Seven neutrons in the 0i13/2 shell with a Gaussian force: bounds on the lowest I = 1/2 level

Seven neutrons occupy one j = 13/2 orbit, a finite basis of 14 states, as in the simplest model of ¹⁸⁹Pb on a ¹⁸²Pb core. In MeV,
H = −2 n₀ − 1.4 n₂ − 0.85 n₄ − 0.59 n₆ − 0.49 n₈ − 0.47 n₁₀ − 0.51 n₁₂,
where n_J counts the pairs of angular momentum J = 0, 2, …, 12. The pair energies come, scaled and rounded, from an attraction ∝ exp(−r²/μ²) that is the same in all partial waves, with μ = 1 in units of the oscillator length. Bound E, the lowest of the three levels with total spin I = 1/2.

Bounds are rounded outwards (lower ones down, upper ones up), and the certificate's collected terms down. Gaps and percentages come from the printed numbers.

⟨H⟩ depends only on the mean n_J ≥ 0, so minimizing it under any conditions that every state obeys bounds E from below. There are 7·6/2 = 21 pairs, so E ≥ 21·(−2) = −42. Written as a sum over pairs, I² fixes X = 6 n₂ + 20 n₄ + 42 n₆ + 72 n₈ + 110 n₁₀ + 156 n₁₂ at I(I + 1) + 7·5·j(j + 1) = 3/4 + 6825/4 = 1707. These sum rules give −25.6960, at n₀ = 523/52 and n₁₂ = 569/52.

The square of the rank-k multipole operator (k = 2, …, 13) can't be negative. Recoupled into pairs, it is G_k = 7 + 2 Σ R_k(J) n_J ≥ 0, with R_k(J) = −14{13/2 13/2 J; 13/2 13/2 k} (a 6j symbol). With v particles unpaired (the seniority), the quasi-spin Casimir gives n₀ = (7 − v)(9 − v)/28. The levels divide into 1 with v = 5 and 2 with v = 7, so n₀ ≤ 2/7.

Of these 13 inequalities the minimum violates seven. Each step imposes the violated one that raises the bound most. Only the closest runners-up are named, and bounds come from the unrounded minima.
1. G₁₃ ≈ 7 − 2 n₀ − 1.3 n₂ − 0.4673 n₄ − 0.0885 n₆ − 0.008 n₈ − 0.0003 n₁₀ − 3×10⁻⁶ n₁₂ is −13.1 there. Imposing G₁₃ ≥ 0 gives E ≥ −16.0591, at n₀ ≈ 3.08, n₆ ≈ 9.55 and n₁₂ ≈ 8.37. In its place, G₃ (which was −21) would give −17.4734, G₅ (which was −22) would give −19.8882 and n₀ ≤ 2/7 would give −20.1807.
2. Imposing n₀ ≤ 2/7 gives E ≥ −15.7282, at n₀ = 2/7, n₂ ≈ 1.52, n₄ ≈ 9.54 and n₁₂ ≈ 9.66. In its place, G₇ (which was −6.7) would give −15.9374, G₁₁ (which was −7.0) would give −15.9508 and G₅ (which was −5.6) would give −15.9558.
3. G₄ = 7 + (7956 n₀ + 3519 n₂ − 2263 n₄ − 3006 n₆ + 1494 n₈ + 2349 n₁₀ − 3861 n₁₂)/3978 is −5.89 there. Imposing G₄ ≥ 0 gives E ≥ −15.5967, at n₀ = 2/7, n₂ ≈ 4.484, n₆ ≈ 6.758, n₁₀ ≈ 1.769 and n₁₂ ≈ 7.703. In its place, G₃ (which was −3.2) would give −15.6905.
4. G₅ = 7 − (184756 n₀ + 39083 n₂ − 81415 n₄ − 2886 n₆ + 64614 n₈ − 60159 n₁₀ + 73931 n₁₂)/92378 is −0.270 there. Imposing G₅ ≥ 0 gives E ≥ −15.5953, at n₀ = 2/7, n₂ ≈ 4.41, n₄ ≈ 0.235, n₆ ≈ 6.55, n₁₀ ≈ 1.82 and n₁₂ ≈ 7.70. In its place, G₃ (which was −0.11) would give −15.5966.
5. G₃ = 7 − (48620 n₀ + 31603 n₂ + 2105 n₄ − 19994 n₆ − 16654 n₈ + 10725 n₁₀ + 17303 n₁₂)/24310 is −0.22 there. Imposing G₃ ≥ 0 gives E ≥ −15.5330, at n₀ = 2/7, n₂ ≈ 4.38, n₄ ≈ 0.114, n₆ ≈ 6.72, n₁₀ ≈ 1.87 and n₁₂ ≈ 7.63.
Now all 13 hold, and G₁₃ is no longer tight. For a certificate, subtract the conditions with rounded multipliers, collect terms, and give all 21 pairs the lowest coefficient:
H ≥ H − 0.1948 (2/7 − n₀) − 0.01887 G₄ − 0.1265 G₅ − 0.2776 G₃ − 0.005396 (X − 1707)
≥ 6.194524 − 1.034740 n₀ − 1.034670 n₂ − 1.034636 n₄ − 1.034640 n₆ − 0.987294 n₈ − 1.034613 n₁₀ − 1.034636 n₁₂
≥ 6.194524 − 21·1.034740 ≥ −15.5351. The unrounded certificate, which isn't printed, proves the stronger −15.5330.
Leaving out one group at a time, the linear program falls to −19.4626 without the odd-rank G_k, to −15.8407 without seniority and to −15.6021 without the even-rank G_k.

Trial states in this sector bound E from above. The one of seniority 5, with n_J ≈ 0.29, 2.05, 1.75, 3.62, 4.10, 4.85, 4.35, gives E ≤ −13.5642. One of greatest G₂, with n_J ≈ 0, 2.29, 2.86, 2.57, 4.35, 3.86, 5.06, gives E ≤ −13.6840. The best I = 1/2 vector in 169 determinants (40 ms), with n_J ≈ 0, 2.27, 3.02, 2.30, 4.43, 3.96, 5.01, gives E ≤ −13.6977. The best vector's excess of 1.8374 MeV over −15.5351 comes from the certificate's terms (multiplier times value in the unrounded state), led by 0.2776·3.40 for G₃ (51%), 0.1265·4.25 for G₅ (29%), 0.047446·4.43 for n₈ (11%), 0.01887·4.70 for G₄ (5%) and 0.1948·0.286 for (2/7 − n₀) (3%). The other 1% is rounding and smaller terms.

For O of the form a†a†a† (T1) or a†a†a (T2), the three-body terms of O†O + OO† ≥ 0 cancel, which leaves 34 matrix conditions on the n_J, of size ≤ 7. Step 5 violates 24, above all T2 at rank 7/2. That one implies −116 n₀ − 39 n₂ + 51 n₄ + 30 n₆ + 132 n₈ − 30 n₁₀ − 37 n₁₂ ≥ 0, where step 5 has −335, and this cut alone gives −15.4418. With all 34, a minimum (uncertified) has n_J ≈ 0.29, 3.20, 1.92, 3.65, 2.66, 3.15, 6.15.
conditions | E ≥ | gap | time
sum rules | −25.6960 | 1272% | <1 ms
linear program | −15.5330 | 195% | 1 ms
+ T1 | −15.1416 | 153% | 20 ms
+ T2 | −14.7487 | 111% | 50 ms
Gaps to the upper bound are shares of the 0.9431 MeV of binding below −12.7546, the mean energy of all states. So −14.7487 ≤ E ≤ −13.6977 MeV, with the lower bound from the T2 row, whose own certificate isn't printed.

Nearby spins have these numbers of levels, two lower bounds and upper bound.
I | levels | linear program | + T1, T2 | E ≤
1/2 | 3 | −15.5330 | −14.7487 | −13.6977
3/2 | 4 | −15.6282 | −14.9975 | −13.8355
5/2 | 7 | −15.6012 | −14.9767 | −13.9536
7/2 | 9 | −15.5634 | −14.9473 | −14.3138
9/2 | 10 | −15.5149 | −14.9094 | −14.5372
11/2 | 11 | −15.4537 | −14.8625 | −14.7107
13/2 | 13 | −15.4995 | −15.1443 | −14.8523
15/2 | 12 | −15.2977 | −14.7290 | −14.2045
The ground state lies at or below −14.8523. Run on all 24 possible spins, listed or not, the linear program leaves I ≤ 21/2 for it, the least bound among the rest being −14.8520 at I = 23/2. Adding T1 and T2 leaves 3/2 ≤ I ≤ 13/2, the least bound among the rest being −14.7487 at I = 1/2.